The vertical singlet–triplet gap of tropothione, by partitioning

Tropothione, C₇H₆S, is the planar ring C(S)–CH–CH–CH–CH–CH–CH, numbered 1 to 7 in that order, with S8 on C1. The ring atoms lie on a circle in the yz plane, with z pointing from its centre to C1 and numbers increasing from +z towards +y, and outside bonds are radial. Its bonds, and their symmetric copies, are C1–C2 = 1.45, C2–C3 = 1.37, C3–C4 = 1.43, C4–C5 = 1.37, C1–S8 = 1.68 and C–H = 1.09 Å. Ĥ is the Coulomb Hamiltonian of 8 π electrons (56 more are frozen) in 8 orbitals: π₁² π₂² π₃² π₄² of Hartree–Fock (RHF) in cc-pVDZ, and the 4 virtual π combinations closest to the STO-3G space. Its rounded integrals define a finite-basis problem, not the continuum one. Energies are in mEh, with totals counted from E(RHF) = −666.065 Eh. The Fock levels are π₁ −523, π₂ −423 (26% on C1), π₃ −406 (27% each on C3 and C6), π₄ −283 (49% on S8), π₅ 114 (32% on C1), π₆ 124 (24% each on C2 and C7), π₇ 384 (28% on C1) and π₈ 390 (26% each on C4 and C5). Percentages are uncertified weights of orbitals on atoms and, below, of vectors in excitations i → a of the RHF determinant (only the largest are listed). The active orbitals are then relaxed to minimize the mean energy of the two states below (CASSCF), and keep their names.

Bound G = E(triplet) − E(singlet) between the lowest states of each spin in these orbitals (labels in C₂v), from growing sets of perturbatively selected configurations. Bounds are rounded outwards. Widths are taken from the printed bounds; other table entries, intermediate steps and diagnostics use unrounded values.

As an exception, the bounds on G come from the printed bounds on the two energies. The Ritz bound U is rounded up.

Each set starts from the heaviest configuration in its spin's lowest state, as found by an untimed diagonalization. The kept configurations give a Ritz bound U, with residual r. Replacing Ĥ's block among the others by anything smaller gives a lower bound, as a small Schur complement. Two choices are a flat floor q, and a scaled diagonal U + κ(D − U), with D each configuration's mean energy. The best q and κ are found from that whole block, and proved by Cholesky factorizations. For small r, the scaled bound is usually about U − e₂/κ, where e₂ = Σr²/(D − U) is the second-order correction.

The singlet (900 ¹A₁ states) starts from RHF's occupations. Its largest second-order terms are 11.1 (π₄² → π₅²), 6.54 (π₂ π₃ → π₅ π₆) and 5.88 (π₃² → π₆²). With a residual norm of 249.34 and q = 65, the flat bound is 34.14 − √(30.86² + 249.34²) ≈ −217.2.
kept | ms | U | ‖r‖ | q | flat bound | e₂ | κ | scaled bound | state that limits κ
1 | 520 | 3.3 | 249 | 65 | −217.2 | 89.3 | 0.14 | −198.8 | 28% π₄ → π₅
6 | 470 | −16.7 | 229 | 84 | −204.1 | 63.5 | 0.20 | −178.3 | 18% π₃ → π₆
21 | 430 | −48.5 | 195 | 95 | −200.7 | 39.6 | 0.30 | −154.2 | 38% π₄ → π₅
68 | 400 | −86.8 | 114 | 224 | −139.2 | 9.30 | 0.44 | −112.0 | 3.7% π₂ π₃ π₄² → π₅ π₆² π₈
175 | 470 | −93.6 | 87.2 | 336 | −116.7 | 4.84 | 0.52 | −104.5 | 3.5% π₃ π₄² → π₆² π₈
405 | 920 | −98.4 | 45.6 | 580 | −102.1 | 1.16 | 0.64 | −100.5 | 2.1% π₁ π₂ π₃ → π₆² π₈
With 175 kept, the scaled bound is 4.6 under the uncertified −99.865, and the flat one 17. Plain U − e₂ is no bound: with 1 kept it gives −86.0, above that −99.865.

The triplet (1192 ³B₂ states) starts from π₄ → π₆. Left outside is a state that is 46% π₂ → π₆, too low for a useful κ. With a residual norm of 255.62 and q = 70, the flat bound is 92.53 − √(22.53² + 255.62²) ≈ −164.1.
kept | ms | U | ‖r‖ | q | flat bound | e₂ | κ | scaled bound | state that limits κ
1 | 520 | 115.1 | 256 | 70 | −164.1 | – | – | – | 46% π₂ → π₆
6 | 1100 | 79.4 | 240 | 99 | −159.4 | 87.9 | 0.06 | −147.8 | 46% π₃ → π₅
24 | 860 | 42.1 | 205 | 163 | −122.3 | 48.7 | 0.24 | −91.5 | 14% π₄ → π₈
81 | 850 | 15.4 | 179 | 220 | −111.9 | 31.0 | 0.40 | −61.1 | 10% π₁ → π₆
224 | 1000 | −10.6 | 117 | 370 | −54.2 | 10.7 | 0.49 | −36.0 | 2.8% π₁ π₃ π₄ → π₅² π₇
542 | 2000 | −20.9 | 67.1 | 387 | −34.8 | 2.81 | 0.63 | −25.9 | 3.0% π₁² π₄² → π₆ π₇ π₈²
With 224 kept, the scaled bound is 12 under the uncertified −24.381, and the flat one 30. Plain U − e₂ is no bound: with 6 kept it gives −8.5, above that −24.381. Ignoring the signs outside the kept 224, as Gershgorin's discs do, would cut κ from 0.49 to −0.93.

Factorizations show that no other symmetry of either spin in this space falls below its bound. Row by row, with the better lower bound, G lies in [−167.4, 313.9], [−131.1, 257.7], [−43.0, 196.3], [25.7, 127.4], [57.6, 93.9] and [72.5, 79.6]. The last is [1.97, 2.17] eV, with a width of 9.4% of the uncertified |G| = 75.48 mEh. In this space the singlet is lower, as row 4 is the first to show.